A sum of squares for the ionic Hubbard model on an open chain of five sites

The operator cᵢσ removes an electron of spin σ, with nᵢσ = c†ᵢσcᵢσ and nᵢ = nᵢ↑ + nᵢ↓. Summing over both spins, over all sites and over the bonds 1–2, 2–3, 3–4, 4–5, H = −Σ t(c†ᵢσcⱼσ + h.c.) + Σ U nᵢ↑nᵢ↓ + Σ ε nᵢ. There are N particles. Enclose the lowest eigenvalue E₀ for
  t = 1; U = 2; ε = 1 on site 3 and 0 elsewhere; N = 5

Bounds are rounded outwards (lower ones down, upper ones up). Unless stated otherwise, percentages come from the rounded numbers as printed.

The aim is to write the energy as a constant plus squares A†A, whose means cannot be negative. H is unchanged by complex conjugation, ↑ ↔ ↓ and the site permutation (1 5)(2 4). Average the ground state over the group that these generate, and write ≃ between operators that then have equal means. Then H ≃ 2n₃↑ − 8c†₁↑c₂↑ − 8c†₂↑c₃↑ + 4n₁↑n₁↓ + 4n₂↑n₂↓ + 2n₃↑n₃↓. Take
  A₁ = 6c₃↑ − 6c₄↑ + 5c₅↑ − 3n₄↓c₄↑
    A₁†A₁ = 36n₃↑ + 36n₄↑ + 25n₅↑ + 45n₄↑n₄↓ − (36c†₃↑c₄↑ − 30c†₃↑c₅↑ + 30c†₄↑c₅↑ + 18n₄↓c†₃↑c₄↑ + 15n₄↓c†₄↑c₅↑ + h.c.) ≃ 25n₁↑ + 36n₂↑ + 36n₃↑ − 60c†₁↑c₂↑ + 60c†₁↑c₃↑ − 72c†₂↑c₃↑ + 45n₂↑n₂↓ − 30n₂↑c†₁↓c₂↓ − 36n₂↑c†₂↓c₃↓
  A₂ = 5c†₁↑ + 9c†₂↑ + 6c†₃↑ − 3n₂↓c†₂↑
    A₂†A₂ = 142 − 25n₁↑ − 81n₂↑ − 45n₂↓ − 36n₃↑ + 45n₂↑n₂↓ − (45c†₁↑c₂↑ + 30c†₁↑c₃↑ + 54c†₂↑c₃↑ − 15n₂↓c†₁↑c₂↑ − 18n₂↓c†₂↑c₃↑ + h.c.) ≃ 142 − 25n₁↑ − 126n₂↑ − 36n₃↑ − 90c†₁↑c₂↑ − 60c†₁↑c₃↑ − 108c†₂↑c₃↑ + 45n₂↑n₂↓ + 30n₂↑c†₁↓c₂↓ + 36n₂↑c†₂↓c₃↓
  A₃ = 2n₁↓ − n₂↑ − 2c†₁↑c₂↑ + 4n₁↑n₁↓
    A₃†A₃ = 4n₁↓ + 5n₂↑ + 32n₁↑n₁↓ − 4n₁↑n₂↑ − 4n₁↓n₂↑ − 8n₁↑n₁↓n₂↑ − (12n₁↓c†₁↑c₂↑ + h.c.) ≃ 4n₁↑ + 5n₂↑ + 32n₁↑n₁↓ − 4n₁↑n₂↑ − 4n₁↑n₂↓ − 24n₁↑c†₁↓c₂↓ − 8n₁↑n₁↓n₂↑
  A₄ = 3c†₁↑c†₁↓ + c†₁↑c†₂↓ (a Q condition, as squares of pairs c†c† are called)
    A₄†A₄ = 10 − 10n₁↑ − 9n₁↓ − n₂↓ + 9n₁↑n₁↓ + n₁↑n₂↓ − (3c†₁↓c₂↓ − 3n₁↑c†₁↓c₂↓ + h.c.) ≃ 10 − 19n₁↑ − n₂↑ − 6c†₁↑c₂↑ + 9n₁↑n₁↓ + n₁↑n₂↓ + 6n₁↑c†₁↓c₂↓
  (Σn − 5) ≃ −5 + 4n₁↑ + 4n₂↑ + 2n₃↑, whose mean is 0
Let W = 4A₁†A₁ + 4A₂†A₂ + 5A₃†A₃ + 20A₄†A₄ + 90(Σn − 5), and compare it with the energy term by term:
operator | coefficient in W | in 90H
c†₁↑c₂↑ | 4·(−60) + 4·(−90) + 20·(−6) = −720 | −720
c†₂↑c₃↑ | 4·(−72) + 4·(−108) = −720 | −720
n₁↑n₁↓ | 5·32 + 20·9 = 340 | 360
n₂↑n₂↓ | 4·45 + 4·45 = 360 | 360
n₃↑n₃↓ | 0 | 180
n₃↑ | 4·36 + 4·(−36) + 90·2 = 180 | 180
c†₁↑c₃↑ | 4·60 + 4·(−60) = 0 | 0
n₂↑c†₂↓c₃↓ | 4·(−36) + 4·36 = 0 | 0
n₂↑ | 4·36 + 4·(−126) + 5·5 + 20·(−1) + 90·4 = 5 | 0
n₁↑ | 4·25 + 4·(−25) + 5·4 + 20·(−19) + 90·4 = 0 | 0
n₂↑c†₁↓c₂↓ | 4·(−30) + 4·30 = 0 | 0
n₁↑n₂↓ | 5·(−4) + 20 = 0 | 0
n₁↑c†₁↓c₂↓ | 5·(−24) + 20·6 = 0 | 0
n₁↑n₁↓n₂↑ | 5·(−8) = −40 | 0
n₁↑n₂↑ | 5·(−4) = −20 | 0
1 | 4·142 + 20·10 + 90·(−5) = 318 | 0
So 90H ≃ W − 318 − 5n₂↑ + 20n₁↑n₁↓ + 20n₁↑n₂↑ + 180n₃↑n₃↓ + 40n₁↑n₁↓n₂↑. As ⟨W⟩ ≥ 0 and products of n's have means in [0, 1] and the other terms in [−½, ½], E₀ ≥ (−318 − 5)/90 = −323/90 ≥ −3.5889.

For an upper bound, take the product (unnormalized; a ket lists its sites' occupations 0, ↑, ↓ or 2, and its own creation operators stand in the order of those sites, ↑ before ↓):
  2|2↑0⟩ + 3|20↑⟩ − 4|↑20⟩ − 3|↑↑↓⟩ + 6|↑↓↑⟩ − 2|↑02⟩ − 3|↓↑↑⟩ + 3|02↑⟩ − |0↑2⟩ on sites 1, 2 and 3, with ⟨c†₁↑c₂↑⟩ = 29/97, ⟨c†₁↓c₂↓⟩ = 35/97, ⟨c†₂↑c₃↑⟩ = 36/97, ⟨c†₂↓c₃↓⟩ = 27/97, ⟨n₁↑n₁↓⟩ = 13/97, ⟨n₂↑n₂↓⟩ = 25/97, ⟨n₃↑n₃↓⟩ = 5/97, ⟨n₃↑⟩ = 68/97, ⟨n₃↓⟩ = 14/97
  2|20⟩ + 3|↑↓⟩ − 3|↓↑⟩ + 2|02⟩ on sites 4 and 5, with ⟨c†₄↑c₅↑⟩ = ⟨c†₄↓c₅↓⟩ = 6/13, ⟨n₄↑n₄↓⟩ = ⟨n₅↑n₅↓⟩ = 2/13
The blocks are created one after another. Between two of them, hopping has mean 0, and densities are independent. This gives −2·(29/97) − 2·(35/97) − 2·(36/97) − 2·(27/97) − 4·(6/13) = −5630/1261 from the hopping, 2·(13/97) + 2·(25/97) + 2·(5/97) + 4·(2/13) = 1894/1261 from the interaction and 68/97 + 14/97 = 82/97 from the site terms. So ⟨H⟩ = −2670/1261 ≤ −2.1173.

Hence −3.5889 ≤ E₀ ≤ −2.1173, a gap of 33% of the energy that the trial state gains by hopping (4.465). Numerically (uncertified) E₀ ≈ −2.6478, so the lower bound has 64% of the slack. Of the unrounded lower bound's slack in the ground state, in shares rounded to add up, the squares in turn hold 16%, 33%, 17%, 7%, and the leftover terms 27%.